7 repelling beads joined by 11 springs

Classical beads a to g move in three dimensions. Each of the springs ab, ad, ae, bc, be, cd, ce, de, ef, eg, fg has the energy r²/2, and each of the 21 pairs of beads adds −ln r, r being their distance. Springs can cross. Enclose the lowest energy E₀.

Bounds are rounded outwards (lower ones down, upper ones up), the best c down, and energies in other dimensions up. Unless stated otherwise, gaps come from the printed bounds.

For any w > 0, −ln r ≥ m(w) − wr²/2 with m = (1 + ln w)/2, and equality at w = 1/r². Giving each pair a weight w leaves Σ m(w) plus a quadratic form in the positions, with the matrix Ω = L − L(w), where L is the springs' graph Laplacian and L(w) that of the weights. So Ω ⪰ 0 proves E₀ ≥ Σ m(w).

Equal weights. The degrees are 3, 3, 3, 3, 6, 2, 2, and det(λ − L) = λ(λ − 1)(λ − 3)³(λ − 5)(λ − 7). Its lowest nonzero root, 1, must cover the eigenvalue 7w of L(w), so w = 0.1428 (rounded down) and E₀ ≥ −9.94.

Paths. There are 11, 10 pairs at graph distances D = 1, 2. Try w = c/D². By Cauchy–Schwarz a pair's r² is at most D times the sum of r² along a shortest path, so it loads each spring there by c/D, shared equally among such paths. The loads, divided by c, are
ef eg: 1 + 4/2 = 3
ae be ce de: 1 + (7/3)/2 = 2.1667
ab ad bc cd: 1 + (2/3)/2 = 1.3333
fg: 1
Loads up to 1 keep Ω ⪰ 0, so c ≈ 0.3333. The unrounded c gives m ≈ −0.0493, −0.7425 and E₀ ≥ −7.97. Testing Ω directly allows c = 0.4, for −6.06.

Free weights. E is convex in the Gram matrix of the beads, so its minimum in 6 dimensions is easy to find, and its unrounded distances give the best w, here rounded down.
pairs | D | r | w | m | r in 3D
ab ad bc cd | 1 | 1.140 | 0.769 | 0.36867 | 1.14
ae be ce de | 1 | 1.439 | 0.483 | 0.13613 | 1.44
ef eg | 1 | 1.823 | 0.3 | −0.10199 | 1.82
fg | 1 | 0.936 | 1.14 | 0.56551 | 0.93
ac bd | 2 | 1.612 | 0.384 | 0.02144 | 1.61
af ag bf bg cf cg df dg | 2 | 3.097 | 0.104 | −0.63168 | 2.98–3.22
Ω has the diagonal 0.387, 0.387, 0.387, 0.387, 3.468, 0.144, 0.144, and exact elimination finds only the positive pivots 0.387, 0.249, 0.006, 0.006, 0.008, 0.002. So E₀ ≥ −2.630. Weights of 14 digits (<0.01 s) give −2.6127, and with the best of 150 descents in 3D,
−2.6127 ≤ E₀ ≤ −2.6065.

Relative to the spring energy, which the virial theorem fixes at 10.5, the gap is 70% with equal weights, 51% with paths, 33% with the best c and 0.059% with free weights. The relaxed optimum spans 4 dimensions (numerically), with Σx² = 11.7, 1.30, 1.30, 0.438 along its principal axes. The trial has Σx² = 11.7, 1.72, 1.30. Of the gap, from unrounded values, 0.1% is the quadratic form Ω, and the tangents lose 99.9%, led by the row of af (98.9%). The best energies found in 1D (0.1005) and in 2D (−2.0417) obey the same bound.